The order of the levels of a donor with a Gaussian central cell

In the continuum in three dimensions, H = −½∇² + V(r) in atomic units, with V(r) = −1/r − 8e^(−r²). A level's label starts with its number of radial nodes plus ℓ + 1. In what order do the lowest levels come, and how short a proof does each step have?

Bounds are rounded outwards (lower ones down, upper ones up), and each staircase's heights away from the curve that it bounds, sometimes with an extra margin. Gaps between levels come from the printed numbers.

At a fixed energy ε, w = √r times the radial function obeys w″ = Qw in the variable ln r, with Q = (ℓ + ½)² + 2r²(V − ε). By Sturm's theorem its zeros count the sector's levels below ε, and raising Q can only remove zeros. So a staircase above Q can prove that one level is below ε, and a staircase below Q that the next is above. The table lists consecutive levels from a validated integration, with the running number of states, not counting spin. It then gives the gap to the next level, between the middles of their intervals and relative to the lower one's binding energy, a separating ε, and the fewest steps found for the two staircases, with at most 60 each and round radii.

level | E between | states | gap | ε | steps
1s | −5.097 and −5.096 | 1 | 68% | −2.7 | 5 + 3
2p | −1.635 and −1.634 | 4 | 65% | −1.1 | 11 + 13
2s | −0.5781 and −0.5780 | 5 | 80% | −0.18 | 8 + 9
3s | −0.11560 and −0.11559 | 6 | 5.1% | – | none found
3p | −0.10972 and −0.10971 | 9 | 48% | −0.08 | 8 + 5
3d | −0.05680 and −0.05679 | 14 | 8.1% | – | none found
4s | −0.05218 and −0.05217 | 15 | 3.4% | – | none found
4p | −0.05043 and −0.05042 | 18 | 36% | −0.041 | 12 + 10
4d | −0.03204 and −0.03203 | 23 | – | – | –

Two of these pairs of staircases are written out below. On a step of height ±k², let a be k times its length in ln r. Then y = w′/w becomes k(y + k tanh a)/(k + y tanh a) for +k², and k(y − k tan a)/(k + y tan a) for −k². A finite first step starts w at y = k, and the last step adds a zero if it's entered with y < −k. A wall is an infinitely high step, which starts w at zero or ends the count. Each row gives the radius where a step ends, its height (proved in interval arithmetic), a, the new y and the zeros so far. The proof itself uses unrounded a and y.

For 2p < −1.1, Q = 2.25 − 2r + 2.2r² − 16r²e^(−r²), and a staircase above Q must give at least one zero:
r | height | a | y | zeros
0.265 | 2.26 | – | 1.503 | 0
0.39 | 0.83 | 0.3520 | 1.163 | 0
0.5 | −0.28 | 0.1315 | 0.8467 | 0
0.61 | −1.31 | 0.2276 | 0.4965 | 0
0.73 | −2.25 | 0.2694 | 0.07548 | 0
1.1 | −3.04 | 0.7149 | −1.386 | 0
1.3 | −1.62 | 0.2126 | −2.171 | 0
1.5 | 0.41 | 0.09163 | −3.061 | 0
1.9 | 4.83 | 0.5195 | −6.003 | 0
3.3 | 19.61 | 2.445 | 4.893 | 1
∞ | wall | – | – | 1

For 2s > −1.1, Q = 0.25 − 2r + 2.2r² − 16r²e^(−r²), and a staircase below Q must give at most one zero:
r | height | a | y | zeros
0.039 | 0.15 | – | 0.3873 | 0
0.085 | −0.02 | 0.1102 | 0.2852 | 0
0.13 | −0.24 | 0.2081 | 0.1619 | 0
0.175 | −0.51 | 0.2123 | 0.007574 | 0
0.225 | −0.86 | 0.2331 | −0.2121 | 0
0.285 | −1.34 | 0.2736 | −0.5662 | 0
0.37 | −2.1 | 0.3782 | −1.352 | 0
0.48 | −3.14 | 0.4612 | −3.596 | 0
1.25 | −5.54 | 2.253 | −0.2419 | 1
1.5 | −4.06 | 0.3674 | −1.067 | 1
1.8 | −1.6 | 0.2306 | −1.700 | 1
2.35 | 1.74 | 0.3517 | −2.223 | 1
∞ | 7.34 | – | k ≈ 2.709 | 1

For 4p < −0.041, Q = 2.25 − 2r + 0.082r² − 16r²e^(−r²), and a staircase above Q must give at least three zeros:
r | height | a | y | zeros
0.39 | 2.26 | – | 1.503 | 0
0.58 | −0.6 | 0.3074 | 0.7780 | 0
0.77 | −2.72 | 0.4673 | −0.04380 | 0
1.45 | −4.48 | 1.340 | −9.909 | 0
3.5 | −2.34 | 1.348 | 0.6039 | 1
4.6 | −3.74 | 0.5285 | −0.4444 | 1
9.1 | −5.21 | 1.557 | 12.64 | 2
15.5 | −9.04 | 1.601 | −0.8127 | 2
19 | −6.14 | 0.5045 | −2.663 | 2
23.5 | 0.54 | 0.1562 | −5.814 | 2
33 | 25.55 | 1.716 | 13.75 | 3
∞ | wall | – | – | 3

For 4d > −0.041, Q = 6.25 − 2r + 0.082r² − 16r²e^(−r²), and a staircase below Q must give at most one zero:
r | height | a | y | zeros
0.52 | 1.93 | – | 1.389 | 0
0.73 | −0.18 | 0.1439 | 0.9005 | 0
1.45 | −1.63 | 0.8762 | −0.3422 | 0
1.75 | −0.59 | 0.1444 | −0.4854 | 0
3.2 | 0.68 | 0.4977 | −0.1452 | 0
4.4 | −0.97 | 0.3136 | −0.4880 | 0
6.1 | −2.9 | 0.5563 | −1.882 | 0
19.5 | −5.95 | 2.835 | −0.8914 | 1
25 | −1.57 | 0.3113 | −1.679 | 1
∞ | 7.49 | – | k ≈ 2.737 | 1